The dipole moment μ_z of the 1,4-naphthoquinone radical anion from density matrices under an energy cap

The 1,4-naphthoquinone radical anion, C₁₀H₆O₂⁻, has the SMILES O=C1C=CC(=O)c2ccccc12 when neutral, whose order numbers its heavy atoms. It is held planar, with these (y, z) in Å and their images under y → −y: O1 (2.75, 1.25), C2 (1.48, 1.24), C3 (0.69, 2.45), C7 (−0.71, −0.02), C8 (−1.40, −1.25), C9 (−0.71, −2.45). Hydrogens lie on the outer bisectors, with C–H = 1.09 Å. Ĥ is the Coulomb Hamiltonian of 7 of its 13 valence π electrons (76 electrons in all are frozen) in 8 orbitals: π₄² π₅² π₆² π₇¹ of Hartree–Fock (ROHF) in 6-31G, and the lowest 4 of the 5 virtual π combinations closest to the STO-3G space. Its rounded integrals define a finite-basis problem, not the continuum one. Energies are in mEh, with totals counted from E(ROHF) = −531.712 Eh. The spin-averaged Fock levels are π₄ −213, π₅ −206 (31% each on C11 and C8), π₆ −197 (22% each on C12 and C7), π₇ 66 (17% each on O1 and O6), π₈ 336 (27% each on C11 and C8), π₉ 354 (19% each on C12 and C7), π₁₀ 454 (24% each on C2 and C5) and π₁₁ 518 (16% each on C3 and C4). Percentages are uncertified weights of orbitals on atoms and, below, of vectors in excitations i → a of the ROHF determinant (only the largest are listed).

ψ is the lowest of 1176 ²A₂ states (in C₂v), and A is the dipole moment μ_z, Σqz over all charges q, about the centre of nuclear charge (in D). Operators are projected on these states. Enclose ⟨A⟩ in ψ by semidefinite programs over the 580 elements of the spin-averaged one- and two-electron density matrices, given the electron number N, the spin S and an upper bound U on the energy. Only the mean of S² is imposed, which is weaker than working in the state of largest S_z. Bounds are rounded outwards. Widths are taken from the printed bounds; other table entries, intermediate steps and diagnostics use unrounded values.

The one-electron matrix of A has the rounded eigenvalues −9.4, −9.2, −4.9, −2.9, 2.4, 5.1, 9.5, 11.6, and the frozen electrons add −3.4. Filling the unrounded ones from either end with 4 up spins and 3 down spins gives A₋ = −54 ≤ A ≤ A₊ = 52. Shell by shell, ROHF gives −3.406 (frozen electrons) − 2×6.835 (π₄) + 2×6.785 (π₅) + 2×2.343 (π₆) − 5.338 (π₇) ≈ −4.16. Every state has ⟨O†O⟩ ≥ 0 for O ~ aa (D), a†a† (Q) and a†a (G), and ⟨O†O + OO†⟩ ≥ 0 for aaa (T1) and a†aa (T2). For O ~ a†a that keep its spin and spatial symmetry, the eigenstate ψ also obeys 12 Brillouin equations ⟨[Ĥ, O]⟩ = 0 (B) and, being the lowest, stability, ⟨[O†, [Ĥ, O]]⟩ ≥ 0 (St). So ⟨A⟩ lies between the extremes of A over all density matrices that pass these tests and have ⟨Ĥ⟩ ≤ U; no gap is needed. With U = −51.67, from full CI, verified dual solutions give these intervals, whose widths are in units of 0.325, the distance from ROHF's −4.159 to the uncertified true −3.834:
conditions | largest block | seconds | energy ≥ | ⟨A⟩ | width
D and occupations ≤ 2 | 20 | 0.43 | −1162 | [−42, 33] | 230
DQ | 20 | 0.46 | −297 | [−16, 11] | 83
DQG | 32 | 1.5 | −71 | [−7.6, 0.2] | 24
DQG + B | 32 | 1.4 | −71 | [−5.5, −1.9] | 11
DQG + T1 + T2 | 256 | 58 | −55.6 | [−5.5, −2.0] | 11
DQG + T1 + T2 + B | 256 | 53 | −55.6 | [−4.4, −3.2] | 3.7

B removes 54% of the DQG width. It cannot raise the energy bound, since the relaxed set is closed under orbital rotations. T1 and T2 take the distance from that bound to U from 19.33 to 3.93, for which a square-root law predicts a width of 7.8×√(3.93/19.33) ≈ 3.5; it is 3.5. Keeping occupations between 0 and 2, DQG + B gives [−7.2, −0.3] without D, [−6.1, −1.3] without Q and [−13, 8] without G.

On states of this N and S, with the squares O†O sorted by O's spin, the DQG certificates read, with rounded multipliers, A + 7.6 ⪰ 0.103(U − Ĥ) + squares, whose mean in ψ includes 48% from singlet G, 23% from triplet G and 12% from singlet D; and 0.2 − A ⪰ 0.105(U − Ĥ) + squares, whose mean in ψ includes 53% from singlet G, 20% from triplet G and 16% from singlet D. DQG's extreme one-electron density matrices (uncertified) differ most in:
element | of A | at the minimum | in ψ | at the maximum
π₇–π₉ | 4.3 | −0.087 | 0.017 | 0.198
π₆–π₈ | 4.1 | −0.128 | 0.001 | 0.120
π₅–π₉ | 3.1 | −0.114 | 0.001 | 0.081
π₅–π₇ | 2.1 | −0.095 | 0.012 | 0.045
The minimum has |⟨[Ĥ, O]⟩| = 150 for the rotation of π₆ into π₈, and a violated doublet T2 condition, led by a†(π₆) a(π₁₀) a(π₄). The maximum has |⟨[Ĥ, O]⟩| = 150 for the rotation of π₆ into π₈, and a violated doublet T2 condition, led by a†(π₆) a(π₇) a(π₄).

Looser caps give these intervals, beside the extremes over genuine states under the same cap:
cap U | all ²A₂ states (uncertified) | DQG | DQG + B | DQG + B + St
none | – | [−54, 52] | [−51, 46] | [−28, 24]
0 (ROHF) | [−10, 3] | [−12, 4] | [−7.8, 0.6] | [−7.8, 0.6]
−48.9 (CISD) | [−5.3, −2.4] | [−7.9, 0.4] | [−5.7, −1.7] | [−5.7, −1.7]
−51.67 (full CI) | [−3.91, −3.76] | [−7.6, 0.2] | [−5.5, −1.9] | [−5.5, −1.9]

Under the ROHF cap, DQG + B gives a narrower interval than perfect knowledge of which density matrices belong to states would. With no cap, B and St leave 49% of DQG's interval, and B alone 92%. Every interval contains the ROHF value, −4.16, so the direction of the correlation shift is not decided. ⟨A⟩ is negative, as DQG + B is the first to prove.